Which solvable potential comes closest to a hybrid string potential for charmonium?

In the continuum in three dimensions, H = −0.625∇² + V(r), in GeV and GeV⁻¹, for two quarks of mass 1.6, with V(r) = √(1.25 + 0.04r²) + 0.05/r. With n radial nodes, bound the levels (n = 0, ℓ = 1), (n = 1, ℓ = 0), (n = 0, ℓ = 2) and (n = 2, ℓ = 0) by pointwise comparison with solvable potentials. Errors, in brackets, are relative to the kinetic energy.

Bounds are rounded outwards (lower ones down, upper ones up). Errors and the gap come from the printed numbers.

Let U be V plus the centrifugal term. If U − W ≥ c everywhere, min–max puts each level above c plus W's level, and U − W ≤ c puts it below. Each c is proved in interval arithmetic, for rounded parameters. Only some of the forms tried are listed. On each side the last is the best, leaving aside any that barely improves on a simpler one. Errors are measured from the middle of the node count's interval.

For n = 0, ℓ = 1, U = √(1.25 + 0.04r²) + 0.05/r + 1.25/r², and a validated node count gives 1.625419 < E < 1.625420, with a kinetic energy near 0.228.
- The Coulomb form, W = 0.625[s(s − 1)/r² − b/r], has the level 0.625[−b²/(2n + 2s)²]. With s = 2 and b = 2.19: W = 1.25/r² − 1.36875/r and U − W ≥ 1.7239, tightest at r ≈ 3.6. Adding 0.625[−(2.19/4)²] ≈ −0.1873 gives E ≥ 1.536 (39%).
- The Pöschl–Teller form, W = 0.625[α²s(s − 1)/sinh²(αr) − α²b(b + 1) sech²(αr)], has the level 0.625[−α²(b − s − 2n)²] if b > s + 2n. With α = 0.079, s = 2 and b = 25.2: W = 0.00780125/sinh²(0.079r) − 2.57534865 sech²(0.079r) and U − W ≥ 3.723974, tightest at r ≈ 3.3. Adding 0.625[−(0.079·23.2)²] ≈ −2.099472 gives E ≥ 1.62450 (0.40%).
- From below, the search found no gain from moving s away from 2 in the Coulomb form.
- The pseudoharmonic form, W = 0.625[s(s − 1)/r² + b²r²], has the level 0.625[b(4n + 2s + 1)]. With s = 2.01 and b = 0.15: W = 1.2688125/r² + 0.0140625r² and U − W ≤ 1.16121, tightest at r ≈ 4.2. Adding 0.625[0.15·5.02] ≈ 0.47063 gives E ≤ 1.6319 (2.8%).
The gap is 3.2%. This is how far the two best curves lie from U:
r | 1.6 | 2.6 | 3.8 | 5.3 | 6.8
probability inside r | 2% | 15% | 49% | 85% | 98%
Pöschl–Teller, below | 0.0074 | 0.0006 | 0.0001 | 0.0005 | 0.0012
pseudoharmonic, above | 0.0104 | 0.0068 | 0.0005 | 0.0068 | 0.0439

For n = 1, ℓ = 0, U = √(1.25 + 0.04r²) + 0.05/r, and a validated node count gives 1.80411 < E < 1.80412, with a kinetic energy near 0.302.
- Pöschl–Teller, with α = 0.076, s = 1 and b = 27.1: W = −2.7490511 sech²(0.076r) and U − W ≥ 3.89609, tightest at r ≈ 3.0 and 7.0. Adding 0.625[−(0.076·24.1)²] ≈ −2.09672 gives E ≥ 1.7993 (1.6%).
- Pseudoharmonic, with s = 1.02 and b = 0.146: W = 0.01275/r² + 0.0133225r² and U − W ≤ 1.1766, tightest at r ≈ 4.8. Adding 0.625[0.146·7.04] ≈ 0.6424 gives E ≤ 1.819 (4.9%).

For n = 0, ℓ = 2, U = √(1.25 + 0.04r²) + 0.05/r + 3.75/r², and a validated node count gives 1.807375 < E < 1.807376, with a kinetic energy near 0.311.
- Coulomb, with s = 3 and b = 4.02: W = 3.75/r² − 2.5125/r and U − W ≥ 2.0047, tightest at r ≈ 4.5. Adding 0.625[−(4.02/6)²] ≈ −0.2806 gives E ≥ 1.724 (27%).
- Pöschl–Teller, with α = 0.079, s = 3 and b = 25.2: W = 0.02340375/sinh²(0.079r) − 2.57534865 sech²(0.079r) and U − W ≥ 3.729106, tightest at r ≈ 3.3. Adding 0.625[−(0.079·22.2)²] ≈ −1.922384 gives E ≥ 1.80672 (0.21%).
- Pseudoharmonic, with s = 3.01 and b = 0.146: W = 3.7813125/r² + 0.0133225r² and U − W ≤ 1.17578, tightest at r ≈ 4.9. Adding 0.625[0.146·7.02] ≈ 0.64058 gives E ≤ 1.8164 (2.9%).
- The trigonometric Rosen–Morse form, W = 0.625[s(s − 1)α²/sin²(αr) − bα cot(αr)], has the level 0.625[−b²/(2n + 2s)² + α²(n + s)²] inside a wall at π/α. With α = 0.24, s = 3.87 and b = 3.72: W = 0.3998484/sin²(0.24r) − 0.558 cot(0.24r) and U − W ≤ 1.41934, tightest at r ≈ 3.2 and 6.0. Adding 0.625[0.9288² − (3.72/7.74)²] ≈ 0.39480 gives E ≤ 1.8142 (2.2%).

For n = 2, ℓ = 0, U = √(1.25 + 0.04r²) + 0.05/r, and a validated node count gives 2.13915 < E < 2.13916, with a kinetic energy near 0.443.
- Pöschl–Teller, with α = 0.072, s = 1 and b = 29.9: W = −2.9934684 sech²(0.072r) and U − W ≥ 4.14295, tightest at r ≈ 2.6 and 8.1. Adding 0.625[−(0.072·24.9)²] ≈ −2.00883 gives E ≥ 2.1341 (1.1%).
- Trigonometric Rosen–Morse, with α = 0.26, s = 1.93 and b = 2.45: W = 0.075834525/sin²(0.26r) − 0.398125 cot(0.26r) and U − W ≤ 1.6365, tightest at r ≈ 1.4 and 8.0. Adding 0.625[1.0218² − (2.45/7.86)²] ≈ 0.5918 gives E ≤ 2.229 (20%).
- Pseudoharmonic, with s = 1.01 and b = 0.137: W = 0.0063125/r² + 0.011730625r² and U − W ≤ 1.2268, tightest at r ≈ 6.3. Adding 0.625[0.137·11.02] ≈ 0.9436 gives E ≤ 2.171 (7.2%).

By these comparisons, the step from (n = 0, ℓ = 1) up to (n = 1, ℓ = 0) is between 0.167 and 0.195, which proves their order.